Temple and Schur bounds for Mn₄ as a triangle with a dangling site

Sites 1, 2 are Mn⁴⁺ (s = 3/2); sites 3, 4 are Mn³⁺ (s = 2). H = Σ J Sᵢ·Sⱼ over 4 bonds (model values, cm⁻¹):
J = 40 on 2–3
J = 30 on 1–3
J = 10 on 1–2
J = −8 on 3–4
Bound E(S), the lowest energy of total spin S, and find the ground state's spin.

Bounds are rounded outwards (lower ones down, upper ones up), and the terms of Schur's sum are rounded up. Errors and differences come from the printed numbers.

With S(…) summing spins, H is H₀ = 10 S₁·S₂ + 30 S(1,2)·S₃ plus V = 10 S₂·S₃ − 8 S₃·S₄. If S(1,2) and S(1,2,3) have spins a and b, H₀ has Kambe's levels ε = −10 a(a+1) + 15 b(b+1) − 127.5. Piece by piece,
  10 S₂·S₃ ≥ −10×(3/2)×(2 + 1) = −45
  −8 S₃·S₄ ≥ −8×2×2 = −32
So V ≥ −45 − 32 = −77.

By Weyl, a sector's nth level is at least its nth ε − 77; ρ is this bound for n = 2. Its first Kambe state has ⟨H⟩ = η ≥ E, where each bond of V adds J × projection factors × the dot product of the groups it joins. V's squared elements w to other states follow from 6j symbols, and only nonzero ones are listed. Temple gives E ≥ η − Σw/(ρ − η) if η < ρ. The Schur complement gives E ≥ L if L < ρ and Σ w/(ε − 77 − L) ≤ η − L.

S = 1, 10 multiplets: (a, b) = (3, 1) at ε = −217.5, (2, 1) at −157.5, (3, 2) at −157.5, (1, 1) at −117.5, …
  η = −217.5 + 10×(1/2)×(−8) − 8×(−1)×(−3) = −281.5, and ρ = −234.5.
  To (2, 1) at −157.5: w = 10²×7/10 = 70
  To (3, 2) at −157.5: w = 8²×18/5 = 230.4
  Temple: E ≥ −281.5 − 300.4/47 ≥ −287.90.
  Schur: L = −287.21 works, as 70/52.71 + 230.4/52.71 ≤ 1.329 + 4.372 = 5.701 ≤ 5.71.

S = 2, 13 multiplets: (a, b) = (3, 1) at ε = −217.5, (2, 0) at −187.5, (2, 1) at −157.5, (3, 2) at −157.5, …
  η = −217.5 + 10×(1/2)×(−8) − 8×(−1)×(−1) = −265.5, and ρ = −264.5.
  To (2, 1) at −157.5: w = 10²×7/10 = 70
  To (3, 2) at −157.5: w = 8²×42/5 = 537.6
  Temple: E ≥ −265.5 − 607.6/1 ≥ −873.10, worse than Weyl's −294.5.
  Schur: L = −279.12 works, as 70/44.62 + 537.6/44.62 ≤ 1.569 + 12.049 = 13.618 ≤ 13.62.

S = 3, 13 multiplets: (a, b) = (3, 1) at ε = −217.5, (2, 1) at −157.5, (3, 2) at −157.5, (1, 1) at −117.5, …
  η = −217.5 + 10×(1/2)×(−8) − 8×(−1)×2 = −241.5, and ρ = −234.5.
  To (2, 1) at −157.5: w = 10²×7/10 = 70
  To (3, 2) at −157.5: w = 8²×48/5 = 614.4
  Temple: E ≥ −241.5 − 684.4/7 ≥ −339.28, worse than Weyl's −294.5.
  Schur: L = −264.4 works, as 70/29.9 + 614.4/29.9 ≤ 2.342 + 20.549 = 22.891 ≤ 22.9.

Diagonalization certifies −284.5641 ≤ E(1) ≤ −284.5640. Errors from that upper end, relative to η − E ≈ −281.5 + 284.564 = 3.064, with Schur and Ritz keeping the lowest Kambe states exactly:
  Weyl: ≥ −294.5 (324%)
  Temple: ≥ −287.90 (109%)
  1 state: ≥ −287.21 (86%), ≤ −281.5 (100%)
  3 states: ≥ −284.619 (1.8%), ≤ −284.489 (2.4%)
  5 states: ≥ −284.5741 (0.33%), ≤ −284.545 (0.62%)
  9 states: ≥ −284.5641 (<0.01%), ≤ −284.5640 (<0.01%)
Second-order perturbation theory, −281.5 − 70/60 − 230.4/60 ≈ −286.51, is too low by 64% of η − E.

For other spins Weyl gives E(0) ≥ −234.5 from (3, 2), E(4) ≥ −234.5 from (3, 2), E(5) ≥ −144.5 from (3, 3), and no less for the rest. So S = 1 is lowest, by between −279.12 + 284.564 = 5.444 and −265.5 + 284.5641 = 19.0641 cm⁻¹.